Chiral XY chain with a biquadratic coupling in the potential 0.3(1 − cos x) + 0.4(1 − cos 2x)

An infinite classical chain has planar spins at angles xᵢ, and H = Σ [W(xᵢ₊₁ − xᵢ) + V(xᵢ)], with W(d) = 1 − cos(d − a) + 0.2(1 − cos 2d) and V(x) = 0.3(1 − cos x) + 0.4(1 − cos 2x). Bound the least energy per site, E₀, over all configurations and mean twists, for a = 45°, 75°, 90°, 105°, 135° and 170°.

Bounds are rounded outwards (lower ones down, upper ones up). Gaps come from the printed bounds.

Give the link from x to y the energy W(y − x) + (V(x) + V(y))/2 + u(y) − u(x). For any bounded u the last two terms telescope, so the cheapest link bounds E₀ from below. The symmetry (x, y) → (−y, −x) allows an odd u, so take u = Σ bₘ sin mx, with m = 1 to n. A linear program chooses the bₘ, and interval arithmetic on a refined grid, with a bound on the curvature between its points, proves each minimum. By periodicity only |y − x − a| ≤ π matters.

For a = 45°, the trial state, from a search of periodic ones, has every x = 0°. It gives E₀ ≤ 0.29290, while states with mean steps of 51.4° and 60° lie 144% and 170% higher (such comparisons use unrounded energies, and omit rivals with periods over 7 sites, which can lie closer or slightly lower). With u = 0 a cheapest link runs from about −10° to 10°, and changes sin x by 0.35, which a chain cannot do on average. Percentages are relative to the upper bound.

n | bₘ | lower bound | gap
0 | – | 0.169 | 42%
1 | 0.7 | 0.29288 | 0.0068%

For a = 75°, the trial state has every x = 0°. It gives E₀ ≤ 0.74119, while states with mean steps of 51.4° and 60° lie 9.2% and 11% higher. With u = 0 a cheapest link runs from about −17° to 17°, and changes sin x by 0.58.

n | bₘ | lower bound | gap
0 | – | 0.451 | 39%
1 | 0.44 | 0.6535 | 12%
2 | 0.475, 0.135 | 0.7248 | 2.2%
3 | 0.4200, 0.1425, 0.0850 | 0.74116 | 0.0040%

For a = 90°, the trial state takes x = 0°, 34.2°, 180°, 325.8° and repeats 360° further on, a mean step of 90°. It gives E₀ ≤ 0.86661, while states with mean steps of 72° and 102.9° lie 1.5% and 1.6% higher. With u = 0 a cheapest link runs from about −22° to 22°, and changes sin x by 0.75.

n | bₘ | lower bound | gap
0 | – | 0.632 | 27%
1 | 0.304 | 0.8211 | 5.3%
2 | 0.275, 0.017 | 0.8227 | 5.1%
3 | 0.098, −0.008, 0.110 | 0.86153 | 0.59%
5 | not listed | 0.86659 | 0.0023%

For a = 105°, the trial state takes x = 27.6°, 180°, 332.4° and repeats 360° further on, a mean step of 120°. It gives E₀ ≤ 0.81798, while states with mean steps of 102.9° and 90° lie 4.6% and 8.2% higher. With u = 0 a cheapest link runs from about 14° to 157°, and changes sin x by 0.15.

n | bₘ | lower bound | gap
0 | – | 0.7338 | 10%
1 | 0.05 | 0.7373 | 9.9%
2 | 0.166, −0.101 | 0.81701 | 0.12%

For a = 135°, the trial state takes x = 0°, 180° and repeats 360° further on, a mean step of 180°. It gives E₀ ≤ 0.59290, while states with mean steps of 154.3° and 144° lie 11% and 16% higher. With u = 0 a cheapest link runs from about 8° to 167°, and changes sin x by 0.086.

n | bₘ | lower bound | gap
0 | – | 0.463 | 22%
1 | 0.03 | 0.464 | 22%
2 | 0.0326, −0.3056 | 0.58923 | 0.62%
3 | 0.10, −0.34, −0.03 | 0.59259 | 0.052%

For a = 170°, the trial state takes x = 0°, 180° and repeats 360° further on, a mean step of 180°. It gives E₀ ≤ 0.31520, while states with mean steps of 154.3° and 144° lie 74% and 103% higher. With u = 0 a cheapest link runs from about 2° to 177°. A step is skipped if the linear program's unrounded optimum gains under 0.1% on the step before.

n | bₘ | lower bound | gap
0 | – | 0.30825 | 2.2%
1 | – | gains under 0.1% | –
2 | 0, −0.08 | 0.31514 | 0.019%

The lower bounds took 4 s.